3-state Potts model on the triangular lattice, with J₁, J₂, J₄, J₅ and J₆

The infinite triangular lattice consists of the integer points (x, y), with metric R² = x² + xy + y². Each site has one of 3 colours s, and H = Σ J δ(sᵢ, sⱼ), counting each pair once, with couplings labelled by symmetry class.

class | R² | example | pairs per site
1 | 1 | (0,0) to (1,0) | 3
2 | 3 | (0,0) to (1,1) | 3
4 | 7 | (0,0) to (2,1) | 6
5 | 9 | (0,0) to (3,0) | 3
6 | 12 | (0,0) to (2,2) | 3

Bound the ground-state energy per site, E₀, for (J₁, J₂, J₄, J₅, J₆) = (−3, 1, 1, −1, 1), (3, 1, 1, 1, −1) and (20, −2, 1, 6, 5).

With spatial averages P = ⟨δ(sᵢ, sⱼ)⟩, the energy per site is E = 3J₁P₁ + 3J₂P₂ + 6J₄P₄ + 3J₅P₅ + 3J₆P₆. An inequality that holds in every state of a small cluster can be averaged over all the cluster's symmetry images. That makes it a linear constraint on these moments in any configuration, periodic or not. Below, a, b, c, … are the values on a cluster's sites, in order, and brackets give the classes of their pairs. Each step adds a constraint that the last optimum violates, and minimizes E again. The steps were picked from a wider search, with the final certificate known.

For (−3, 1, 1, −1, 1), E = −9P₁ + 3P₂ + 6P₄ − 3P₅ + 3P₆. Term by term, E ≥ −12 at the moments (P₁, P₂, P₄, P₅, P₆) = (1, 0, 0, 1, 0).
On the triangle a (0,0), b (1,0), c (1,1) [ab, bc in class 1; ac in 2], weights 1, −1, 1 give ⟨Σ N²⟩ = 3 − 4P₁ + 2P₂ ≥ 1, or L₁ = 1 − 2P₁ + P₂ ≥ 0. Here N is the total weight of the sites of one colour, and 3 integers with a given sum have the least Σ N² when as equal as possible. It was −1 at the last optimum; now linear programming gives E ≥ −9 at (1, 1, 0, 1, 0).
On the triangle a (0,0), b (3,0), c (0,1) [ac in 1; bc in 4; ab in 5], weights −1, 1, 1 give ⟨Σ N²⟩ = 3 − 2P₁ + 2P₄ − 2P₅ ≥ 1, or L₂ = 1 − P₁ + P₄ − P₅ ≥ 0. It was −1; now E ≥ −6 at (1, 1, 0, 0, 0).
On a (1,−2), b (0,0), c (3,0), d (0,1) [bd in 1; ab in 2; ad, cd in 4; bc in 5; ac in 6], weights 1, −1, 1, 1 give ⟨Σ N²⟩ = 4 − 2P₁ − 2P₂ + 4P₄ − 2P₅ + 2P₆ ≥ 1+1, or L₃ = 1 − P₁ − P₂ + 2P₄ − P₅ + P₆ ≥ 0. It was −1, but (1/2, 0, 0, 1/2, 0) still reaches −6.
On the centred triangle a (1,−1), b (−1,0), c (0,0), d (0,1) [ac, bc, cd in 1; ab, ad, bd in 2], weights 1, 1, −1, 1 give ⟨Σ N²⟩ = 4 − 6P₁ + 6P₂ ≥ 1+1, or L₄ = 1 − 3P₁ + 3P₂ ≥ 0. It was −1/2; now E ≥ −5 at (2/3, 1/3, 0, 1/3, 1/3).
The certificate is E + 5 = 3L₃ + 2L₄, in which no term is negative. From above, a search of periodic cells suggests colour 1 where y ≡ 0, 1 mod 6; colour 2 for 2, 3; otherwise colour 3 (6-site cell). Per cell 12 of 18, 6 of 18, 6 of 36, 6 of 18 and 0 of 18 pairs are alike, and the moments are (2/3, 1/3, 1/6, 1/3, 0), so E₀ = −5.
Relative to the ordering energy (a uniformly random configuration’s energy minus this one’s), 5, the gap went 140%, 80%, 20%, 20%, 0, and dropping one constraint reopens it to 20% (L₃) or 20% (L₄). The simpler choice of colour 1 where y ≡ 0 mod 3; colour 2 for 1; otherwise colour 3 (3-site cell) has moments (1/3, 0, 1/3, 1, 0), so the certificate's nonzero term is L₃ = 1/3, and it lies 3·(1/3) = 1 above the lower bound.

For (3, 1, 1, 1, −1), E = 9P₁ + 3P₂ + 6P₄ + 3P₅ − 3P₆. With L₁ to L₄, E ≥ −3 at (0, 0, 0, 0, 1).
On the parallelogram a (0,−1), b (−1,0), c (2,0), d (1,1) [ab, cd in 1; ac, ad, bd in 4; bc in 5], unit weights give ⟨Σ N²⟩ = 4 + 4P₁ + 6P₄ + 2P₅ ≥ 4+1+1, or L₅ = −1 + 2P₁ + 3P₄ + P₅ ≥ 0. It was −1; now E ≥ −1 at (0, 0, 1/3, 0, 1).
On (0,0), (1,0), (2,2) [ab in 1; bc in 4; ac in 6], weights 1, 1, −1 give ⟨Σ N²⟩ = 3 + 2P₁ − 2P₄ − 2P₆ ≥ 1, or L₆ = 1 + P₁ − P₄ − P₆ ≥ 0. It was −1/3; now E ≥ 0 at (0, 0, 0, 1, 1).
On the sites of L₄, unit weights give ⟨Σ N²⟩ = 4 + 6P₁ + 6P₂ ≥ 4+1+1, or L₇ = −1 + 3P₁ + 3P₂ ≥ 0. It was −1; now E ≥ 2/5 at (1/5, 2/15, 1/5, 0, 1).
On (−2,0), (1,0), (0,2) [bc in 2; ab in 5; ac in 6], weights 1, 1, −1 give ⟨Σ N²⟩ = 3 − 2P₂ + 2P₅ − 2P₆ ≥ 1, or L₈ = 1 − P₂ + P₅ − P₆ ≥ 0. It was −2/15; now E ≥ 1/2 at (1/6, 1/6, 1/6, 1/6, 1).
The certificate is E − 1/2 = (9/4)L₅ + (3/4)L₆ + (5/4)L₇ + (3/4)L₈ + (3/2)(1 − P₆). Take colour 1 at (0,0); colour 2 at (0,1); otherwise colour 3, with periods (2,0), (0,2) (4-site 2×2 cell). Per cell 2 of 12, 2 of 12, 4 of 24, 2 of 12 and 12 of 12 pairs are alike, which matches the optimum, so E₀ = 1/2.
Relative to the ordering energy, 6 − 1/2 = 11/2, the gap went 64%, 27%, 9.1%, 1.8%, 0, and dropping one constraint reopens it to 27% (L₅), 3.0% (L₆), 9.1% (L₇) or 1.8% (L₈). For general couplings the multipliers are (3J₁ − 3J₂ + 6J₄ − 3J₅)/4 on L₅, (9J₁ − 9J₂ − 6J₄ − 9J₅)/4 on L₆, (5J₂ + 5J₅ − J₁ − 2J₄)/4 on L₇, (3J₂ + 15J₅ − 3J₁ − 6J₄)/4 on L₈ and (3J₂ + 6J₄ − 3J₁ − 3J₅ − 6J₆)/2 on (1 − P₆). Varying J₆ alone, the proof holds for J₆ ≤ −1/2.

For (20, −2, 1, 6, 5), E = 60P₁ − 6P₂ + 6P₄ + 18P₅ + 15P₆. With L₁ to L₈, E ≥ −4 at (0, 1, 1/3, 0, 0).
On (0,0), (1,1), (2,2) [ab, bc in 2; ac in 6], weights 1, −1, 1 give ⟨Σ N²⟩ = 3 − 4P₂ + 2P₆ ≥ 1, or L₉ = 1 − 2P₂ + P₆ ≥ 0. It was −1; now E ≥ −1 at (0, 1/2, 1/3, 0, 0).
On the rhombus a (0,0), b (1,0), c (0,1), d (1,1) [ab, ac, bc, bd, cd in 1; ad in 2], unit weights give ⟨Σ N²⟩ = 4 + 10P₁ + 2P₂ ≥ 4+1+1, or L₁₀ = −1 + 5P₁ + P₂ ≥ 0. It was −1/2; now E ≥ 23/5 at (1/10, 1/2, 4/15, 0, 0).
On the centred triangle a (0,0), b (3,0), c (1,1), d (0,3) [ac, bc, cd in 2; ab, ad, bd in 5], weights 1, 1, −1, 1 give ⟨Σ N²⟩ = 4 − 6P₂ + 6P₅ ≥ 1+1, or L₁₁ = 1 − 3P₂ + 3P₅ ≥ 0. It was −1/2; now E ≥ 109/15 at (1/10, 1/2, 19/90, 1/6, 0).
On a (0,−2), b (1,0), c (2,0), d (−2,2) [bc in 1; ab, bd in 4; ac, ad, cd in 6], unit weights give ⟨Σ N²⟩ = 4 + 2P₁ + 4P₄ + 6P₆ ≥ 4+1+1, or L₁₂ = −1 + P₁ + 2P₄ + 3P₆ ≥ 0. It was −43/90; now E ≥ 43/5 at (2/15, 1/3, 13/30, 0, 0).
On a (2,−2), b (−2,0), c (1,0), d (0,2) [ac, cd in 2; bc in 5; ab, ad, bd in 6], unit weights give ⟨Σ N²⟩ = 4 + 4P₂ + 2P₅ + 6P₆ ≥ 4+1+1, or L₁₃ = −1 + 2P₂ + P₅ + 3P₆ ≥ 0. It was −1/3; now E ≥ 26/3 at (1/9, 4/9, 4/9, 1/9, 0).
On a (0,−1), b (1,−1), c (2,−1), d (−1,0), e (0,0), f (1,0), g (2,0), k (−1,1), l (0,1), m (1,1), o (−1,2), p (0,2), with [ab] for δ(a, b), add these lines, whose means follow the arrows:
  3([ef] + [el] + [fl]) + 2([be] + [bf] + [ek] + [fm] + [kl] + [lm]) + [ab] + [ad] + [ae] + [bc] + [cf] + [cg] + [de] + [dk] + [fg] + [gm] + [ko] + [lo] + [lp] + [mp] + [op] → 36P₁
  [bl] + [em] + [fk] → 3P₂
  [ap] + [co] + [dg] → 3P₅
Over 3¹² states the least sum is 6, so L₁₄ = −2 + 12P₁ + P₂ + P₅ ≥ 0. It was −1/9; now E ≥ 331/36 at (13/108, 4/9, 95/216, 1/9, 0).
On a cluster of 10 sites, optimized weights (not listed), checked on all 3¹⁰ states, give L₁₅ = 11 − 46P₂ + 62P₅ + 30P₆ ≥ 0. It was −23/9; now E ≥ 1467/152 at (49/456, 119/228, 347/912, 43/228, 5/114).
On a (2,−1), b (0,0), c (3,0), d (−2,1), e (1,1), f (4,1), g (−1,2), k (2,2), l (0,3), add:
  −2([ab] + [ac] + [bd] + [be] + [ce] + [cf] + [dg] + [eg] + [ek] + [fk] + [gl] + [kl]) → −24P₂
  2([bc] + [gk]) + [de] + [ef] → 6P₅
  3([ad] + [af] + [dl] + [fl]) + 2[al] → 14P₆
Over 3⁹ states the least sum is −10, so L₁₆ = 5 − 12P₂ + 3P₅ + 7P₆ ≥ 0. It was −89/228; now E ≥ 3695/382 at (43/382, 563/1146, 135/382, 181/1146, 23/382).
The certificate is E − 3695/382 = (377/764)L₁₁ + 3L₁₂ + (19/4)L₁₄ + (143/764)L₁₅ + (21/382)L₁₆. Take colour 1 where 3x − y ≡ 0, 1, 6, 8, 11, 13, 19, 21, 24, 26, 32, 34, 37, 39 mod 44; colour 2 for 3, 5, 10, 12, 16, 17, 18, 23, 25, 30, 31, 36, 38, 41, 43; otherwise colour 3 (44-site cell). Per cell 16 of 132, 61 of 132, 80 of 264, 19 of 132 and 16 of 132 pairs are alike, and the moments are (4/33, 61/132, 10/33, 19/132, 4/33), so 3695/382 ≤ E₀ ≤ 118/11. The gap, (377/764)·(1/22) + 3·(1/11) + (19/4)·(2/33) + (143/764)·(76/33) + (21/382)·(97/132) = 4431/4202, comes from L₁₁ = 1/22, L₁₂ = 1/11, L₁₄ = 2/33, L₁₅ = 76/33 and L₁₆ = 97/132. The search did not close it.
Relative to the ordering energy, 31 − 118/11 = 223/11, the gap went 73%, 58%, 30%, 17%, 10%, 10%, 7.6%, 5.3%, 5.2%, and dropping one constraint widens it to 5.6% (L₁₁), 12% (L₁₂), 8.2% (L₁₄), 7.6% (L₁₅) or 5.3% (L₁₆). The simpler choice of colour 1 where 3x − y ≡ 0, 2, 6, 8 mod 13; colour 2 for 1, 7, 9, 12; otherwise colour 3 (13-site √13×√13 cell) has moments (5/39, 17/39, 11/39, 5/39, 5/39), so the certificate's nonzero terms are L₁₁ = 1/13, L₁₂ = 1/13, L₁₄ = 4/39, L₁₅ = 107/39 and L₁₆ = 41/39, and it lies (377/764)·(1/13) + 3·(1/13) + (19/4)·(4/39) + (143/764)·(107/39) + (21/382)·(41/39) = 507/382 above the lower bound.

The searches whose results were kept took 2 s.